Glauber dynamics of a lattice gas on the centred square lattice

Every site of the centred square lattice (each corner site has 4 axial bonds and 4 diagonal bonds; each centre site has 4 diagonal bonds) has a particle (●) or none (○). A configuration's weight has a factor 2 per axial bond with both ends occupied, 3/2 per diagonal bond with both ends occupied, 1/3 per particle on corner sites and 3 per particle on centre sites. At rate 1 each site is redrawn given the rest. Bound the generator's least nonzero decay rate Δ, for all large periodic systems whose sides are multiples of 6 cells.

All bounds and ranges are rounded outwards (lower limits down, upper ones up). The percentage width comes from the printed bounds.

Dobrushin's bound. A one-site difference between two coupled copies heals at rate 1. It spreads to a neighbour no faster than its influence, the total variation by which it changes that neighbour's law. So Δ ≥ 1 − Σ influence. Throughout, outside neighbours are treated as independent, even if shared or adjacent, which only adds cases. A site's law, as one neighbour (the partner) changes, with one row for each value of its odds:
other neighbours | odds ●:○ without the partner | P(●) if the partner is ●, ○ | influence
corner site, axial bond (largest only):
axial ●○○, diagonal ●○○○ | 1:1 | 2/3, 1/2 | 1/6
axial ●○○, diagonal ○○○○ | 2:3 | 4/7, 2/5 | 6/35
axial ○○○, diagonal ●●●○ | 9:8 | 9/13, 9/17 | 36/221
axial ○○○, diagonal ●●○○ | 3:4 | 3/5, 3/7 | 6/35
axial ○○○, diagonal ●○○○ | 1:2 | 1/2, 1/3 | 1/6
corner site, diagonal bond (largest only):
axial ●●○○, diagonal ○○○ | 4:3 | 2/3, 4/7 | 2/21
axial ●○○○, diagonal ●○○ | 1:1 | 3/5, 1/2 | 1/10
axial ●○○○, diagonal ○○○ | 2:3 | 1/2, 2/5 | 1/10
axial ○○○○, diagonal ●●● | 9:8 | 27/43, 9/17 | 72/731
axial ○○○○, diagonal ●●○ | 3:4 | 9/17, 3/7 | 12/119
centre site, diagonal bond:
diagonal ●●● | 81:8 | 243/259, 81/89 | 648/23051
diagonal ●●○ | 27:4 | 81/89, 27/31 | 108/2759
diagonal ●○○ | 9:2 | 27/31, 9/11 | 18/341
diagonal ○○○ | 3:1 | 9/11, 3/4 | 3/44
Here weighting corner and centre sites 2:1 multiplies each term by the neighbour's weight over the site's, and 1 − max(4·6/35 + 2·3/44, 8·12/119) gives Δ ≥ 137/770.

Pairs. Minus the generator is a sum H of projectors hₓ = 1 − (conditional average over site x), which commute unless adjacent, so H² ≥ H + Σ{h,h′} over bonds. Also {h,h′} ≥ −c(th + h′/t) for any t > 0, with c the two sites' maximal correlation given the rest. The largest distinct values:
bond | their odds without each other | joint weights | c²
axial | 1:1, 1:1 | [[2,1], [1,1]] | 1²/(3·2·3·2) = 1/36
axial | 1:1, 2:3 | [[4,3], [2,3]] | 6²/(7·5·6·6) = 1/35
axial | 2:3, 2:3 | [[8,6], [6,9]] | 36²/(14·15·14·15) = 36/1225
axial | 2:3, 9:8 | [[36,16], [27,24]] | 432²/(52·51·63·40) = 0.0279
diagonal | 4:3, 3:1 | [[18,4], [9,3]] | 18²/(22·12·27·7) = 1/154
diagonal | 1:1, 3:1 | [[9,2], [6,2]] | 6²/(11·8·15·4) = 3/440
diagonal | 9:8, 3:1 | [[81,18], [48,16]] | 432²/(99·64·129·34) = 54/8041
diagonal | 3:4, 3:1 | [[27,6], [24,8]] | 72²/(33·32·51·14) = 9/1309
So c ≤ 6/35 on axial bonds and 0.083 on diagonal bonds. Then weighting corner and centre sites 7:3 multiplies each term by the neighbour's weight over the site's, and 1 − max(4·6/35 + (12/7)·0.083, (28/3)·0.083) gives Δ ≥ 0.172.

Clusters. A semidefinite program shares the products in H² among the bonds and the connected sets of k sites, so that each set's Σb{h,h′} + Σah is ≥ 0 for every boundary. Then Δ ≥ 1 − Σa, summed over the sets that contain a site.
k | shapes | boundary cases | Δ ≥ (each a constant) | Δ ≥ (each a depends on the neighbours) | unknowns in the latter | seconds
2 | 2 | 290 | 0.180 | 0.600 | 88 | 0.1
3 | 5 | 5908 | 0.204 | 0.649 | 471 | 16
Without the positive products of non-neighbours, k = 3 gives 0.626.

Upper bound. Δ ≤ ⟨H²⟩/⟨H⟩ for any test function. Take Σεₓuₓ, with u = 1, 0 on ●, ○ and ε of one sign, of size 2:1 on corner and centre sites. With dₓ = hₓuₓ, the ratio is 1 + 2Σ_bonds Re(ε*ε′)⟨dd′⟩/Σ_sites |ε|²⟨d²⟩. Each average lies between its extremes over all boundary conditions of a surrounding patch:
patch | ⟨d²⟩ corner | ⟨d²⟩ centre | ⟨dd′⟩ axial | ⟨dd′⟩ diagonal | Δ ≤
14 sites (0.07 s) | 0.0446 to 0.0824 | 0.0623 to 0.0781 | −0.00775 to −0.00186 | −0.0034 to −0.00135 | 0.875
20 sites (1 s) | 0.045 to 0.0642 | 0.0626 to 0.0677 | −0.00416 to −0.0019 | −0.00227 to −0.00137 | 0.839
Per cell, the last is 1 + (−16·0.0019 − 16·0.00137)/(4·0.0642 + 0.0677). So 0.649 ≤ Δ ≤ 0.839, a width of 23% of the upper bound.